A ring of 13 squares around 2/5 of a flux quantum

· A B C · ·
· D ○ E F G
H I J K L ·
· M · · · ·

A flux f = 2/5 threads the hole ○, and the lettered unit squares are field-free, with Neumann walls. Bound the lowest eigenvalue λ₁ of the continuum magnetic Laplacian.

Bounds, including those on the difference between two levels, are rounded outwards (lower ones down, upper ones up). Gaps and that difference come from the printed bounds.

For an upper bound, let ψ have constant modulus, and let its phase change only across the strips from the hole to the outside: B, D and J of length 1; EFG of length 3. They add like resistors, to Σ1/length = 10/3, so λ₁ ≤ (4π/5)²/(13×10/3) ≤ 0.146.

From below, split ψ into its means on the squares and a remainder, which costs at least π². That gives 1/λ₁ ≤ 1/a + 1/π², where a is the lowest level of the squares' graph Laplacian, with the phase 4π/5 on IJ. Less 0.0567, that matrix has these Gaussian pivots:

square | neighbours | diagonal | pivot
A | B D | 1.9433 | 1.943
B | A C | 1.9433 | 1.429
C | B E | 1.9433 | 1.243
D | A I | 1.9433 | 1.139
E | C F K | 2.9433 | 2.065
F | E G L | 2.9433 | 2.459
G | F | 0.9433 | 0.537
H | I | 0.9433 | 0.943
I | D H J M | 3.9433 | 1.963
J | I K | 1.9433 | 1.434
K | E J L | 2.9433 | 1.670
L | F K | 1.9433 | 0.163
M | I | 0.9433 | 0.00052

All 13 are positive, so a > 0.0567 and λ₁ ≥ 0.0563. On Crouzeix–Raviart triangles of diameter h:

h | edges | Liu's bound | linear Ritz | gap/Ritz | time
1 | 90 | 0.0646 | 0.0866 | 25% | 10 ms
1/2 | 336 | 0.0698 | 0.0787 | 11% | 20 ms
1/4 | 1296 | 0.0722 | 0.0757 | 4.6% | 40 ms
1/8 | 5088 | 0.0731 | 0.0746 | 2.0% | 0.2 s

Given Liu's bound on a higher level, Lehmann–Goerisch with quartic elements encloses two.

f | graph bound | given | λ₁ | λ₂ | strips' bound
1/16 | 0.00151 | λ₃ ≥ 0.563 | 0.001996 to 0.001997 | 0.2863 to 0.2864 | 3π²/8320 ≤ 0.00356
1/8 | 0.00607 | λ₃ ≥ 0.566 | 0.007940 to 0.007942 | 0.2745 to 0.2746 | 3π²/2080 ≤ 0.0143
1/4 | 0.0236 | λ₃ ≥ 0.577 | 0.03101 to 0.03102 | 0.2339 to 0.2340 | 3π²/520 ≤ 0.0570
3/8 | 0.0505 | λ₃ ≥ 0.587 | 0.06615 to 0.06616 | 0.1831 to 0.1832 | 27π²/2080 ≤ 0.129
2/5 | 0.0563 | λ₃ ≥ 0.588 | 0.07386 to 0.07388 | 0.1732 to 0.1733 | 24π²/1625 ≤ 0.146
7/16 | 0.0646 | λ₃ ≥ 0.589 | 0.08483 to 0.08484 | 0.1599 to 0.1600 | 147π²/8320 ≤ 0.175
1/2 | 0.0720 | λ₃ ≥ 0.59 | 0.09489 to 0.09490 | 0.1483 to 0.1484 | 3π²/130 ≤ 0.228

At f = 1/2 they avoid crossing by 0.0534 to 0.0536, and the lower quartic state has these probabilities, in percent and uncertified:

   ·  0.1  1.4  5.3    ·    ·
   ·  1.9    ○  9.3 13.0 15.6
 6.4  6.1  8.5 11.3 13.4    ·
   ·  7.7    ·    ·    ·    ·